From D towards DQG, one inequality at a time: BCS with B–C–S at 180°, (5e, 5o)

The model geometry is Cs, with these bond lengths in Å: B–C 1.52; C–S 1.55. Angle: S–C–B 155°. From there the angle B–C–S is set to 180°. H is the Coulomb Hamiltonian of 5 electrons in the 5 natural orbitals of a ²A′ CASSCF/cc-pVDZ solution, with 11 inner orbitals (10 a′, 1 a″) kept full. This finite model is defined by its integrals in double precision, and its lower bounds say nothing about the continuum.

Orbitals (Cs labels; main atomic weights):
1 (a″): π(C–S); S 3p 57%, C 2p 40%
2 (a′): on B; B 2s 70%, B 2p 28%
3 (a′): mixed π; C 2p 51%, B 2p 25%
4 (a″): mixed π; B 2p 58%, S 3p 24%
5 (a″): π*(B–C, C–S); C 2p 41%, B 2p 36%

The determinant Φ with occupations |22100⟩ and unpaired spins up lies at −459.9092 hartree. E is H's lowest doublet eigenvalue, in millihartree (mEh) from there, and −E will be called the correlation energy. Starting from the D lower bound, how much does each short violated inequality of type Q or G buy?

Energy bounds are rounded outwards (lower ones down, upper ones up). The gaps and percentages that follow come from the printed numbers.

⟨H⟩ is linear in the one- and two-electron density matrices (the moments), so its minimum under conditions that every state obeys is a lower bound, here certified in interval arithmetic. The minimizing moments are called the optimum. With annihilators a, occupations n = a†a and their total N, ⟨B†B⟩ ≥ 0 for any linear combination B of monomials aa (D), a†a† (Q) or a†a (G). With S_z = S = 1/2, the sum rules are ⟨X(N↑ − 3)⟩ = ⟨X(N↓ − 2)⟩ = ⟨XS₊⟩ = 0 for X = 1 or a†a.

Full CI (36 ²A′ functions) gives a state Ψ with the leading weights |22100⟩ 0.899, |20120⟩ 0.024, |02111⟩ 0.022, |20111⟩ 0.021, |02120⟩ 0.016, |02102⟩ 0.0085 and occupations 1.901, 1.894, 1.000, 0.130, 0.075. Ψ proves E ≤ −50.638 and is numerically exact, so a lower bound's gap to that is its own slack. D gives E ≥ −1024.7, a gap of 1924% of the correlation energy, and DQG gives E ≥ −50.964 (0.64%, in 0.08 s). Each step below finds a few monomials that expose a violation in the last optimum, imposes the condition on all their combinations (a small block of its matrix), and minimizes again. Progress is given as a share of the way from D to DQG. Moments are uncertified, and those of the D optimum include the occupations 2.401, 2.500, 0.000, 0.082, 0.017.

Step 1. The optimum violates G on orbitals 1 [π(C–S)] and 2 [on B]. For B = a†₂↑a₁↓, B†B = n₁↓(1−n₂↑) = n₁↓ − n₁↓n₂↑ has the mean 0.051 in Ψ, but −1.918 in that optimum. Then E ≥ −847.3, up by 177.4, and 18% of the way.

Step 2. The optimum violates G on orbitals 1 [π(C–S)] and 2 [on B]. For B = a†₁↑a₂↓, B†B = (1−n₁↑)n₂↓ = n₂↓ − n₁↑n₂↓ has the mean 0.047 in Ψ, but −1.797 in that optimum. Then E ≥ −677.7, up by 169.6, and 36% of the way.

Step 3. The optimum violates Q on orbital 1 [π(C–S)]. For B = a†₁↑a†₁↓, B†B = (1−n₁↑)(1−n₁↓) = 1 − n₁↑ − n₁↓ + n₁↑n₁↓ has the mean 0.049 in Ψ, but −0.925 in that optimum. Then E ≥ −630.8, up by 46.9, and 40% of the way.

Step 4. The optimum violates G on orbitals 1 [π(C–S)], 2 [on B] and 4 [mixed π]. Take B₁ = a†₁↑a₂↓ and B₂ = a†₄↑a₂↓.
rounded mean of | Ψ | after step 3
B₁†B₁ = (1−n₁↑)n₂↓ = n₂↓ − n₁↑n₂↓ | 0.047 | 0.000
B₂†B₂ = n₂↓(1−n₄↑) = n₂↓ − n₂↓n₄↑ | 0.919 | −0.175
B₁†B₂ = −n₂↓a†₄↑a₁↑ | −0.014 | 0.887
The last column's −0.175 for B₂ is already impossible, and the cross term makes it worse. For B = B₁ − B₂, ⟨B†B⟩ = 0.000 − 0.175 − 2×0.887 = −1.949, against 0.994 in Ψ. Then E ≥ −596.8, up by 34.0, and 44% of the way.

Step 5. The optimum violates G on orbitals 1 [π(C–S)] and 4 [mixed π]. Take B₁ = a†₄↑a₄↓ and B₂ = a†₁↑a₄↓.
rounded mean of | Ψ | after step 4
B₁†B₁ = (1−n₄↑)n₄↓ = n₄↓ − n₄↑n₄↓ | 0.022 | 0.127
B₂†B₂ = (1−n₁↑)n₄↓ = n₄↓ − n₁↑n₄↓ | 0.030 | −0.121
B₁†B₂ = −n₄↓a†₁↑a₄↑ | −0.002 | 0.797
The last column's −0.121 for B₂ is already impossible, and the cross term makes it worse. For B = B₁ − B₂, ⟨B†B⟩ = 0.127 − 0.121 − 2×0.797 = −1.588, against 0.056 in Ψ. Then E ≥ −576.3, up by 20.5, and 46% of the way.

Step 6. The optimum violates Q on orbital 2 [on B]. For B = a†₂↑a†₂↓, B†B = (1−n₂↑)(1−n₂↓) = 1 − n₂↑ − n₂↓ + n₂↑n₂↓ has the mean 0.053 in Ψ, but −0.749 in that optimum. Then E ≥ −480.9, up by 95.4, and 56% of the way.

Step 7. The optimum violates G on orbitals 1 [π(C–S)], 4 [mixed π] and 5 [π*(B–C, C–S)]. Take B₁ = a†₅↑a₄↑ and B₂ = a†₁↑a₄↑.
rounded mean of | Ψ | after step 6
B₁†B₁ = n₄↑(1−n₅↑) = n₄↑ − n₄↑n₅↑ | 0.063 | 0.318
B₂†B₂ = (1−n₁↑)n₄↑ = n₄↑ − n₁↑n₄↑ | 0.030 | −0.048
B₁†B₂ = −n₄↑a†₁↑a₅↑ | 0.000 | −0.808
The last column's −0.048 for B₂ is already impossible, and the cross term makes it worse. For B = B₁ + B₂, ⟨B†B⟩ = 0.318 − 0.048 − 2×0.808 = −1.346, against 0.093 in Ψ. Then E ≥ −457.3, up by 23.6, and 58% of the way.

Step 8. The optimum violates Q on orbitals 1 [π(C–S)] and 4 [mixed π]. Take B₁ = a†₁↑a†₁↓ and B₂ = a†₁↑a†₄↓.
rounded mean of | Ψ | after step 7
B₁†B₁ = (1−n₁↑)(1−n₁↓) = 1 − n₁↑ − n₁↓ + n₁↑n₁↓ | 0.049 | 0.000
B₂†B₂ = (1−n₁↑)(1−n₄↓) = 1 − n₁↑ − n₄↓ + n₁↑n₄↓ | 0.020 | −0.088
B₁†B₂ = −(1 − n₁↑)a†₄↓a₁↓ | 0.002 | 0.535
The last column's −0.088 for B₂ is already impossible, and the cross term makes it worse. For B = B₁ − B₂, ⟨B†B⟩ = 0.000 − 0.088 − 2×0.535 = −1.158, against 0.065 in Ψ. Then E ≥ −418.5, up by 38.8, and 62% of the way.

Step 9. The optimum violates Q on orbitals 1 [π(C–S)] and 4 [mixed π]. Take B₁ = a†₄↑a†₄↓ and B₂ = a†₁↑a†₁↓.
rounded mean of | Ψ | after step 8
B₁†B₁ = (1−n₄↑)(1−n₄↓) = 1 − n₄↑ − n₄↓ + n₄↑n₄↓ | 0.913 | 0.208
B₂†B₂ = (1−n₁↑)(1−n₁↓) = 1 − n₁↑ − n₁↓ + n₁↑n₁↓ | 0.049 | 0.011
B₁†B₂ = a₄↓a₄↑a†₁↑a†₁↓ = a†₁↑a†₁↓a₄↓a₄↑ | −0.125 | −0.787
In the last column the cross term's size exceeds the Cauchy–Schwarz limit √(0.208×0.011) = 0.048. For B = B₁ + B₂, ⟨B†B⟩ = 0.208 + 0.011 − 2×0.787 = −1.355, against 0.712 in Ψ. Then E ≥ −382.7, up by 35.8, and 66% of the way.

Step 10. The optimum violates Q on orbitals 1 [π(C–S)], 4 [mixed π] and 5 [π*(B–C, C–S)]. Take B₁ = a†₁↓a†₄↑ and B₂ = a†₁↓a†₅↑.
rounded mean of | Ψ | after step 9
B₁†B₁ = (1−n₁↓)(1−n₄↑) = 1 − n₁↓ − n₄↑ + n₁↓n₄↑ | 0.020 | −0.045
B₂†B₂ = (1−n₁↓)(1−n₅↑) = 1 − n₁↓ − n₅↑ + n₁↓n₅↑ | 0.028 | −0.081
B₁†B₂ = −(1 − n₁↓)a†₅↑a₄↑ | 0.023 | 0.360
The last column's −0.081 for B₂ is already impossible, and the cross term makes it worse. For B = B₁ − B₂, ⟨B†B⟩ = −0.045 − 0.081 − 2×0.360 = −0.846, against 0.002 in Ψ. Then E ≥ −366.9, up by 15.8, and 68% of the way.

Some later steps, taken in the same way:
step | type | the block's lowest eigenvalue | E ≥ | of the way | gap over −E
15 | G | −0.31 | −314.8 | 73% | 522%
20 | Q | −0.18 | −258.7 | 79% | 411%
30 | G | −0.22 | −221.5 | 82% | 337%
40 | G | −0.083 | −198.0 | 85% | 291%

At step 10, withdrawing the block of step 1, 2, 3, 4, 5, 6, 7, 8, 9 or 10 would cost 0.1, under 0.1, under 0.1, 14.0, 24.9, 150.6, 20.4, 49.3, 27.6 or 15.8 mEh. After step 40, the whole matrices still have an eigenvalue of −0.42 in Q and −0.81 in G.